Testing whether energies add for a cosh-type well on the line

(a) A particle on the line has H = −d²/dx² + V with V = (1/2) cosh⁴x − 10 sech⁴x (ħ²/2m = 1). E₀ is its lowest energy. The ground state has no node, so work among even states. Put y = sech²x ∈ (0, 1], so that y′ = −2y tanh x, tanh²x = 1 − y and V = 1/(2y²) − 10y². Let e₁ and e₂ be the corresponding energies with V replaced by V₁ = 1/(2y²) and by V₂ = −10y². Prove or refute the claim E₀ ≥ e₁ + e₂.
(b) As in (a), with V = cosh⁴x − 10 sech⁴x (which becomes 1/y² − 10y²) and V₁ = 1/y².
(c) As in (a), with V = 9 cosh⁴x − 10 sech⁴x (which becomes 9/y² − 10y²), V₁ = −10y² and V₂ = 9/y².

Bounds are rounded outwards (lower ones down, upper ones up). Percentages and bounds on e₁ + e₂ come from the rounded numbers as printed.

(a) Adding the two Hamiltonians counts the kinetic energy twice, so the claim is not automatic. For real W(x), integrating ‖ψ′ + Wψ‖² by parts gives H = A†A + U, with A = d/dx + W and U = V + W′ − W². As A†A ≥ 0, H ≥ inf U, and a number lies under U if the difference can be written with no negative term.

For V₁. With W = (a/y + b) tanh x, U = (1/2 − a²)/y² + (a² − 2ab + 2a)/y + 2ab − b² − a + (b² + b)y, and inf U is largest near a = 0.707 and b = 0.775. For W = (2/(3y) + 5/6) tanh x,
  W′ = 4/(3y) − 2/3 + 5y/6 and W² = 4/(9y²) + 2/(3y) − 5/12 − 25y/36
  U = 1/(18y²) + 2/(3y) − 1/4 + 55y/36
  y²(U − 37/20) = 1/18 + 2y/3 − 21y²/10 + 55y³/36 = (55/36)y(y − 189/275)² + (1/18 − 907y/16500) ≥ 0
so e₁ ≥ 37/20 = 1.85.

For V₂. With W = (a + by) tanh x, U = −a² + (a² − 2ab + a − 2b)y + (2ab − b² + 3b − 10)y² + b²y³, and inf U is largest near a = 2.52 and b = 1.12. For W = (5/2 + 7y/6) tanh x,
  W′ = y/6 + 7y²/2 and W² = 25/4 − 5y/12 − 161y²/36 − 49y³/36
  U = −25/4 + 7y/12 − 73y²/36 + 49y³/36
  U + 32/5 = 3/20 + 7y/12 − 73y²/36 + 49y³/36 = (y − 4/5)²(3/20 + 49y/36) + (27/500 − 43y/900) ≥ 0
so e₂ ≥ −32/5 = −6.4.

For V. The state ψ = (sech x)^a has ⟨yⁿ⁺¹⟩/⟨yⁿ⟩ = 2(a + n)/(2a + 2n + 1), and kinetic energy a²/(2a + 1). So ⟨H⟩ = a²/(2a + 1) + (2a − 1)(2a − 3)/(8(a − 1)(a − 2)) − 40a(a + 1)/((2a + 1)(2a + 3)), which has a minimum near a = 3.94, and a = 4 gives E₀ ≤ 16/9 + 35/48 − 800/99 = −981/176 < −5.57.

So E₀ ≤ −5.57 < −4.55 ≤ e₁ + e₂, and the claim is false. Numerically (uncertified) e₁ ≈ 2.008, e₂ ≈ −6.353 and E₀ ≈ −5.581, so the sum is off by 32% of the zero-point energy (3.92).

(b) For V₁. With W = (a/y + b) tanh x, U = (1 − a²)/y² + (a² − 2ab + 2a)/y + 2ab − b² − a + (b² + b)y, and inf U is largest near a = 1.00 and b = 0.919. For W = (1/y + 1) tanh x,
  W′ = 2/y − 1 + y and W² = 1/y² + 1/y − 1 − y
  U = 1/y + 2y
  y(U − 14/5) = 1 − 14y/5 + 2y² = 2(y − 7/10)² + 1/50 ≥ 0
so e₁ ≥ 14/5 = 2.8.

For V₂. With W = ay tanh x, U = −2ay + (−a² + 3a − 10)y² + a²y³, and inf U is largest near a = 3.35. For W = (10y/3) tanh x,
  W′ = 10y² − 20y/3 and W² = 100y²/9 − 100y³/9
  U = −20y/3 − 100y²/9 + 100y³/9
  U + 83/12 = 83/12 − 20y/3 − 100y²/9 + 100y³/9 = (y − 9/10)²(65/9 + 100y/9) + (5/3)(y − 4/5)² ≥ 0
so e₂ ≥ −83/12 > −6.92.

For V. The state ψ = (sech x)^a has ⟨yⁿ⁺¹⟩/⟨yⁿ⟩ = 2(a + n)/(2a + 2n + 1), and kinetic energy a²/(2a + 1). So ⟨H⟩ = a²/(2a + 1) + (2a − 1)(2a − 3)/(4(a − 1)(a − 2)) − 40a(a + 1)/((2a + 1)(2a + 3)), which has a minimum near a = 4.31, and a = 4 gives E₀ ≤ 16/9 + 35/24 − 800/99 = −1279/264 < −4.84.

So E₀ ≤ −4.84 < −4.12 ≤ e₁ + e₂, and the claim is false. Numerically (uncertified) e₁ ≈ 2.945, e₂ ≈ −6.353 and E₀ ≈ −4.871, so the sum is off by 35% of the zero-point energy (4.13).

(c) For V₁. With W = ay tanh x, U = −2ay + (−a² + 3a − 10)y² + a²y³, and inf U is largest near a = 3.35. For W = 3y tanh x,
  W′ = 9y² − 6y and W² = 9y² − 9y³
  U = −6y − 10y² + 9y³
  U + 57/8 = 57/8 − 6y − 10y² + 9y³ = (y − 11/12)²(13/2 + 9y) + (479/288 − 79y/48) ≥ 0
so e₁ ≥ −57/8 > −7.13.

For V₂. With W = a tanh x, U = 9/y² − a² + (a² + a)y, and inf U is largest near a = 4.50. For W = (9/2) tanh x,
  W′ = 9y/2 and W² = 81/4 − 81y/4
  U = 9/y² − 81/4 + 99y/4
  y²(U − 105/8) = 9 − 267y²/8 + 99y³/4 = (y − 9/10)²(7071/640 + 99y/4) + (81/640)(y − 19/30)² ≥ 0
so e₂ ≥ 105/8 > 13.12.

For V. The state ψ = (sech x)^a has ⟨yⁿ⁺¹⟩/⟨yⁿ⟩ = 2(a + n)/(2a + 2n + 1), and kinetic energy a²/(2a + 1). So ⟨H⟩ = a²/(2a + 1) + 9(2a − 1)(2a − 3)/(4(a − 1)(a − 2)) − 40a(a + 1)/((2a + 1)(2a + 3)), which has a minimum near a = 6.90, and a = 7 gives E₀ ≤ 49/15 + 429/40 − 448/51 = 3541/680 < 5.21.

So E₀ ≤ 5.21 < 5.99 ≤ e₁ + e₂, and the claim is false. Numerically (uncertified) e₁ ≈ −6.353, e₂ ≈ 13.827 and E₀ ≈ 5.175, so the sum is off by 37% of the zero-point energy (6.18).